A quantum Hall bilayer at total filling 2/5 of the n = 2 Landau level, with Yukawa repulsion

Spin-polarized electrons, half in each of two infinite planes, are confined to the n = 2 Landau level, at total filling ν = 2/5, with no tunnelling. Lengths are in magnetic lengths ℓ, and energies in e²/ℓ. The pair potential is v(r) = exp(−0.2r)/r, with transform v̂(k) = 2π/√(k² + 0.04). The level's form factor is F = 1 − x + (1/8)x², with x = k². Between the layers it is v_o = v(√(r² + d²)), for separations d = 0.3, 1 and 2. We bound ε, the least interaction energy per particle less the uniform mean field, in this projected model.

Bounds are rounded outwards: lower ones and their terms down, and upper ones (the trial states' energies) up. Gaps and percentages come from the printed numbers.

A particle has on average aₘ ≥ 0 partners of relative angular momentum m in its own layer, and bₘ ≥ 0 in the other. The guiding centres Rⱼ have three nonnegative structure factors s = ⟨|Σⱼσⱼ exp(ik·Rⱼ)|²⟩/N, averaged over angles. In s₊, σ = 1 and the mean density's peak is removed; in s₋, σ = ±1 by layer; and in sₓ, σ flips the layer. With [f] = ∫s f exp(−x/2) dx, x = k² and Laguerre's Lₘ(x),

aₘ = 2/5 − 2(−1)ᵐ + ([Lₘ]₊ + [Lₘ]₋)/2, bₘ = 2/5 + ([Lₘ]₊ − [Lₘ]₋)/2, [Lₘ]ₓ = (−1)ᵐ(2 − bₘ).

The last relation holds because swapping a pair's labels is, by the statistics, swapping its positions. Likewise aₘ = 0 for even m. With U_± = F²(v̂ ± v̂_o)/(8π), ε = ε₀ + ([U₊]₊ + [U₋]₋)/2, where ε₀ = −½∫(U₊ + U₋) exp(−x/2) dx = −0.32428, rounded down. Since s ≥ 0, any W ≤ U has [W] ≤ [U], and any Y ≥ 0 has [Y] ≥ 0. A certificate is a W whose moment the constraints bound from below. Interval arithmetic proves each inequality for all x > 0.

d = 0.3.
W₊ = 0.04505L₀ + 0.02705L₂ + 0.0055L₃ + 0.03835L₄ + 0.00615L₅ = 0.1221 − 0.25475x + 0.33515x²/2 − 0.2204x³/6 + 0.0691x⁴/24 − 0.00615x⁵/120 ≤ U₊
W₋ = 0.02085L₀ + 0.01275L₂ + 0.0022L₃ + 0.01875L₄ + 0.00175L₅ = 0.0563 − 0.11585x + 0.14935x²/2 − 0.0947x³/6 + 0.0275x⁴/24 − 0.00175x⁵/120 ≤ U₋

x | 0.5 | 1.2 | 1.4 | 2 | 4.9 | 7 | 10 | 12.8
U₊ | 0.1730 | 0.0002 | 0.0085 | 0.0723 | 0.1375 | 0.0021 | 1.340 | 7.051
W₊ | 0.0322 | 0.0001 | 0.0039 | 0.0335 | 0.0907 | 0.0020 | 1.265 | 6.959
U₋ | 0.0190 | 0.00003 | 0.0015 | 0.0153 | 0.0442 | 0.0008 | 0.5929 | 3.462
W₋ | 0.0151 | −0.0001 | 0.0015 | 0.0149 | 0.0440 | −0.0032 | 0.5820 | 3.456

So [W₊]₊ + [W₋]₋ = 0.2944 − 0.2442ν + 0.0242b₀ + 0.0143b₂ + 0.0077a₃ + 0.0033b₃ + 0.0196b₄ + 0.0079a₅ + 0.0044b₅, and ε ≥ −0.32428 + 0.09836 = −0.22592.

d = 1.
W₊ = 0.04025L₀ − 0.00005L₁ + 0.0228L₂ + 0.0079L₃ + 0.03195L₄ + 0.0056L₅ = 0.10845 − 0.22505x + 0.2942x²/2 − 0.1917x³/6 + 0.05995x⁴/24 − 0.0056x⁵/120 ≤ U₊
W₋ = 0.03845L₀ + 0.00005L₁ + 0.0212L₂ + 0.008L₃ + 0.03105L₄ + 0.0057L₅ = 0.10445 − 0.21915x + 0.2885x²/2 − 0.1892x³/6 + 0.05955x⁴/24 − 0.0057x⁵/120 ≤ U₋
Y = 0.0002L₀ − 0.0001L₁ + 0.0001L₂ − 0.0001L₃ + 0.0001L₄ − 0.0001L₅ = 0.0001 + 0.0003x − 0.0006x²/2 + 0.0007x³/6 − 0.0004x⁴/24 + 0.0001x⁵/120 ≥ 0

x | 0.5 | 1.2 | 1.3 | 2.3 | 5 | 6.2 | 9.8 | 13.1
U₊ | 0.1421 | 0.0001 | 0.0022 | 0.0811 | 0.0943 | 0.0169 | 0.8542 | 6.192
W₊ | 0.0289 | 0.0001 | 0.0013 | 0.0472 | 0.0823 | 0.0166 | 0.7811 | 6.137
U₋ | 0.0500 | 0.0001 | 0.0012 | 0.0522 | 0.0762 | 0.0143 | 0.7831 | 5.870
W₋ | 0.0271 | −0.0003 | 0.0010 | 0.0462 | 0.0756 | 0.0066 | 0.7243 | 5.846
Y | 0.0002 | 0.0002 | 0.0002 | 0.0002 | 0.0009 | 0.0012 | 0.0056 | 0.0455

So [W₊]₊ + [W₋]₋ − [Y]ₓ = 0.3156 − 0.2169ν + 0.002b₀ + 0.0017b₂ + 0.0159a₃ + 0.001b₄ + 0.0113a₅, and ε ≥ −0.32428 + 0.11442 = −0.20986.

d = 2.
W₊ = 0.0419L₀ − 0.00005L₁ + 0.02265L₂ + 0.0095L₃ + 0.03275L₄ + 0.00635L₅ = 0.1131 − 0.2365x + 0.31115x²/2 − 0.204x³/6 + 0.0645x⁴/24 − 0.00635x⁵/120 ≤ U₊
W₋ = 0.0419L₀ + 0.00005L₁ + 0.02255L₂ + 0.0096L₃ + 0.03285L₄ + 0.00645L₅ = 0.1134 − 0.2376x + 0.31295x²/2 − 0.2055x³/6 + 0.0651x⁴/24 − 0.00645x⁵/120 ≤ U₋
Y = 0.0002L₀ − 0.0001L₁ + 0.0001L₂ − 0.0001L₃ + 0.0001L₄ − 0.0001L₅ = 0.0001 + 0.0003x − 0.0006x²/2 + 0.0007x³/6 − 0.0004x⁴/24 + 0.0001x⁵/120 ≥ 0

x | 0.5 | 1.2 | 2.3 | 5.2 | 5.4 | 7 | 9.4 | 13.3
U₊ | 0.1181 | 0.0001 | 0.0698 | 0.0742 | 0.0617 | 0.0015 | 0.5705 | 6.593
W₊ | 0.0297 | 0.00002 | 0.0503 | 0.0732 | 0.0610 | −0.0179 | 0.4958 | 6.568
U₋ | 0.0739 | 0.0001 | 0.0636 | 0.0727 | 0.0605 | 0.0015 | 0.5680 | 6.584
W₋ | 0.0296 | −0.0001 | 0.0504 | 0.0721 | 0.0597 | −0.0209 | 0.4917 | 6.560
Y | 0.0002 | 0.0002 | 0.0002 | 0.0009 | 0.0010 | 0.0015 | 0.0043 | 0.0508

So [W₊]₊ + [W₋]₋ − [Y]ₓ = 0.324 − 0.2262ν + 0.0002b₀ + 0.0002b₂ + 0.0191a₃ + 0.0128a₅, and ε ≥ −0.32428 + 0.11676 = −0.20752.

Upper bounds come from Hartree–Fock states. In a coherent one every electron is in the layers' even superposition, and in a staggered one each layer has its own shifted copy of the pattern.

State | d = 0.3 | d = 1 | d = 2
coherent uniform occupation | −0.1090 | −0.0908 | −0.0809
coherent stripes | −0.1900 (period 6.2) | −0.1627 (period 6.2) | −0.1430 (period 6.2)
coherent triangular Wigner crystal | −0.1711 | −0.1498 | −0.1327
coherent triangular crystal of 2-particle bubbles | −0.1894 | −0.1629 | −0.1433
coherent triangular crystal of 3-particle bubbles | −0.1931 | −0.1655 | −0.1455
coherent triangular crystal of 4-particle bubbles | −0.1821 | −0.1564 | −0.1383
staggered stripes | −0.1859 (period 12.2) | −0.1583 (period 6.2) | −0.1588 (period 6.1)
staggered triangular Wigner crystal | −0.1741 | −0.1746 | −0.1745
staggered square Wigner crystal | −0.1661 | −0.1703 | −0.1719
staggered square crystal of 2-particle bubbles | −0.1868 | −0.1759 | −0.1680

Optimized lower bounds follow, first from the pair constraints up to a given m, and last with one group of them left out.

Constraints | d = 0.3 | d = 1 | d = 2 | Time
s ≥ 0 alone | −0.3243 | −0.3243 | −0.3243 | –
m ≤ 1 | −0.3243 | −0.3243 | −0.3243 | 0.4 s
m ≤ 3 | −0.3243 | −0.3243 | −0.3243 | 0.7 s
m ≤ 5 | −0.2258 | −0.2085 | −0.2063 | 0.6 s
m ≤ 7 | −0.2247 | −0.2037 | −0.1986 | 0.9 s
m ≤ 11 | −0.2243 | −0.2034 | −0.1984 | 1.2 s
m ≤ 15 | −0.2243 | −0.2032 | −0.1983 | 1.7 s
m ≤ 19 | −0.2243 | −0.2032 | −0.1983 | 2.7 s
m ≤ 19 without the statistics' zeros | −0.2244 | −0.2033 | −0.1983 | –
m ≤ 18 without aₘ ≥ 0 | −0.2334 | −0.2256 | −0.2253 | –
m ≤ 19 without bₘ ≥ 0 | −0.2487 | −0.2058 | −0.1987 | –
m ≤ 19 without sₓ ≥ 0 | −0.2243 | −0.2032 | −0.1983 | –

With gaps relative to the best trial energy:
At d = 0.3, −0.2243 ≤ ε ≤ −0.1931 (16%).
At d = 1, −0.2032 ≤ ε ≤ −0.1759 (16%).
At d = 2, −0.1983 ≤ ε ≤ −0.1745 (14%).

The first amplitudes at the relaxations' optima are uncertified, and 0 means under 0.0005.

m | 0 | 1 | 2 | 3 | 4 | 5 | 6 | 7
pseudopotential Vₘ in a layer | 0.356 | 0.216 | 0.234 | 0.181 | 0.207 | 0.133 | 0.103 | 0.0852
d = 0.3, Vₘ across | 0.306 | 0.210 | 0.203 | 0.173 | 0.166 | 0.127 | 0.102 | 0.0843
d = 0.3, aₘ | 0 | 0 | 0 | 0 | 0 | 0 | 0 | 2.87
d = 0.3, bₘ | 0 | 1.73 | 0 | 0 | 0 | 0 | 0 | 0.90
d = 1, Vₘ across | 0.222 | 0.177 | 0.158 | 0.139 | 0.123 | 0.105 | 0.0896 | 0.0770
d = 1, aₘ | 0 | 0.12 | 0 | 0 | 0 | 0 | 0 | 0
d = 1, bₘ | 0 | 1.57 | 0 | 0 | 0 | 0 | 2.06 | 0
d = 2, Vₘ across | 0.149 | 0.128 | 0.113 | 0.101 | 0.0897 | 0.0795 | 0.0705 | 0.0627
d = 2, aₘ | 0 | 0.08 | 0 | 0 | 0 | 0 | 0 | 0
d = 2, bₘ | 0 | 1.46 | 0 | 0 | 0 | 0.49 | 1.76 | 0.13